Weighted Anderson clusters for a spin-½ Heisenberg strip with six sites, one square and one pentagon per cell

Each cell n ∈ ℤ has spins aₙ, bₙ, cₙ, dₙ, fₙ and gₙ of length ½ (ħ = 1), and

H = Σₙ [aₙ·bₙ + aₙ·cₙ + bₙ·dₙ + cₙ·dₙ + cₙ·fₙ + dₙ·gₙ + fₙ·aₙ₊₁ + gₙ·aₙ₊₁].

Bound the ground-state energy per cell, e, by sharing each coupling among its copies in a finite cluster, equally and then optimally.

Gaps come from the printed, rounded bounds.

If the translates of K add up to H, then e is at least K's lowest level. All bounds are verified and rounded outwards. On the consecutive sites a₁, b₁, c₁, d₁, f₁, g₁, a₂ (written a₁…a₂), equal shares give

K = a₁·b₁ + a₁·c₁ + b₁·d₁ + c₁·d₁ + c₁·f₁ + d₁·g₁ + f₁·a₂ + g₁·a₂.

The sectors of K begin at −3.15001 for total spin ½ (14 multiplets), −1.954 for 3/2 (14), −0.440 for 5/2 (6) and 2 for 7/2 (1). So e ≥ −3.151.

On g₁…a₃, equal shares give

K = a₂·b₂ + a₂·c₂ + b₂·d₂ + c₂·d₂ + c₂·f₂ + d₂·g₂ + f₂·a₃ + (1/2) (g₁·a₂ + g₂·a₃).

The sectors of K begin at −3.004 for total spin 0 (14 multiplets), −3.119 for 1 (28), −1.998 for 2 (20), −0.468 for 3 (7) and 2 for 4 (1). So e ≥ −3.119.

The lowest multiplet has ⟨g₁·a₂⟩ = −0.26 and ⟨g₂·a₃⟩ = 0.01. To first order, moving part of a positive coupling to a copy with a higher mean raises the level. Optimizing and rounding gives

K = a₂·b₂ + a₂·c₂ + b₂·d₂ + c₂·d₂ + c₂·f₂ + d₂·g₂ + f₂·a₃ + 0.25 g₁·a₂ + 0.75 g₂·a₃.

The sectors of K begin at −3.064 for total spin 0, −3.0844 for 1, −1.953 for 2, −0.450 for 3 and 2 for 4. So e ≥ −3.085.

Matrix-product states of bond dimension χ give e ≤ −2.410 (χ = 2), −2.742 (χ = 4), −2.811 (χ = 8), −2.820 (χ = 16) and −2.821 (χ = 32 to 48). For 13 of the 35 clusters tried, picked by their results, the table has the lower bound with equal shares, that level's total spin, and the bound with optimized shares. A gap is the distance to −2.821 as a fraction of |e| ≈ 2.821.

cluster | spins | states | equal shares | total spin | gap | optimized | gap | time
a₁…a₂ | 7 | 128 | −3.151 | ½ | 12% | −3.151 | 12% | 0.01 s
a₁…b₂ | 8 | 256 | −3.054 | 1 | 8.3% | −3.054 | 8.3% | 0.01 s
a₁…c₂ | 9 | 512 | −2.904 | ½ | 2.9% | −2.894 | 2.6% | 0.03 s
b₁…d₂ | 9 | 512 | −3.263 | ½ | 16% | −3.048 | 8.0% | 0.04 s
c₁…f₂ | 9 | 512 | −3.216 | ½ | 14% | −3.171 | 12% | 0.03 s
d₁…g₂ | 9 | 512 | −3.252 | ½ | 15% | −3.185 | 13% | 0.03 s
f₁…a₃ | 9 | 512 | −2.988 | ½ | 5.9% | −2.938 | 4.1% | 0.03 s
g₁…b₃ | 9 | 512 | −3.085 | ½ | 9.4% | −3.011 | 6.7% | 0.04 s
a₁…d₂ | 10 | 1024 | −3.205 | 0 | 14% | −2.885 | 2.3% | 0.06 s
a₁…f₂ | 11 | 2048 | −3.143 | ½ | 11% | −2.885 | 2.3% | 0.08 s
a₁…g₂ | 12 | 4096 | −3.104 | 1 | 10% | −2.880 | 2.1% | 0.2 s
a₁…a₃ | 13 | 8192 | −2.966 | ½ | 5.1% | −2.862 | 1.5% | 0.3 s
a₁…b₃ | 14 | 16384 | −2.947 | 1 | 4.5% | −2.860 | 1.4% | 0.8 s

So −2.860 ≤ e ≤ −2.821. The lower bound comes from the row a₁…b₃, by a separate certificate that is not printed. The cluster d₁…g₂, which cuts b₁·d₁, c₁·d₁, c₁·f₁ on the left and f₂·a₃, g₂·a₃ on the right, leaves an optimized gap of 0.364, which is 5.0 times the 0.073 of a₁…c₂, which cuts f₀·a₁, g₀·a₁ on the left and b₂·d₂, c₂·d₂, c₂·f₂ on the right.

On a₁…b₃, the rounded shares below, listed from left to right, prove e ≥ −2.861. This cluster's −2.860 in the table above uses the shares before rounding. At the optimum, some state of the lowest level gives all copies of a term one mean. The means are uncertified.

term | copies' means at equal shares | new shares | common mean at the optimum | trial state
aₙ·bₙ | −0.34, −0.24, −0.48 | 0.2, 0.78, 0.02 | −0.357 | −0.335
aₙ·cₙ | −0.56, −0.27 | 0.28, 0.72 | −0.335 | −0.302
bₙ·dₙ | −0.56, −0.55 | 0.53, 0.47 | −0.509 | −0.538
cₙ·dₙ | −0.34, −0.23 | 0.67, 0.33 | −0.285 | −0.278
cₙ·fₙ | −0.21, −0.55 | 0.61, 0.39 | −0.476 | −0.530
dₙ·gₙ | −0.21, −0.29 | 0.67, 0.33 | −0.275 | −0.219
fₙ·aₙ₊₁ | −0.41, −0.21 | 0.79, 0.21 | −0.216 | −0.137
gₙ·aₙ₊₁ | −0.41, −0.41 | 0.86, 0.14 | −0.406 | −0.484

With coupling J on gₙ·aₙ₊₁, the cluster g₁…a₃ has these rounded best shares. The upper bounds use χ ≤ 16.

J | equal-share bound | shares of gₙ·aₙ₊₁ | e ≥ | e ≤
0.25 | −3.073 | 0, 0.25 | −3.051 | −2.785
0.5 | −3.079 | 0, 0.5 | −3.042 | −2.767
1.5 | −3.236 | 0.82, 0.68 | −3.225 | −3.092
2 | −3.541 | 1.4, 0.6 | −3.512 | −3.402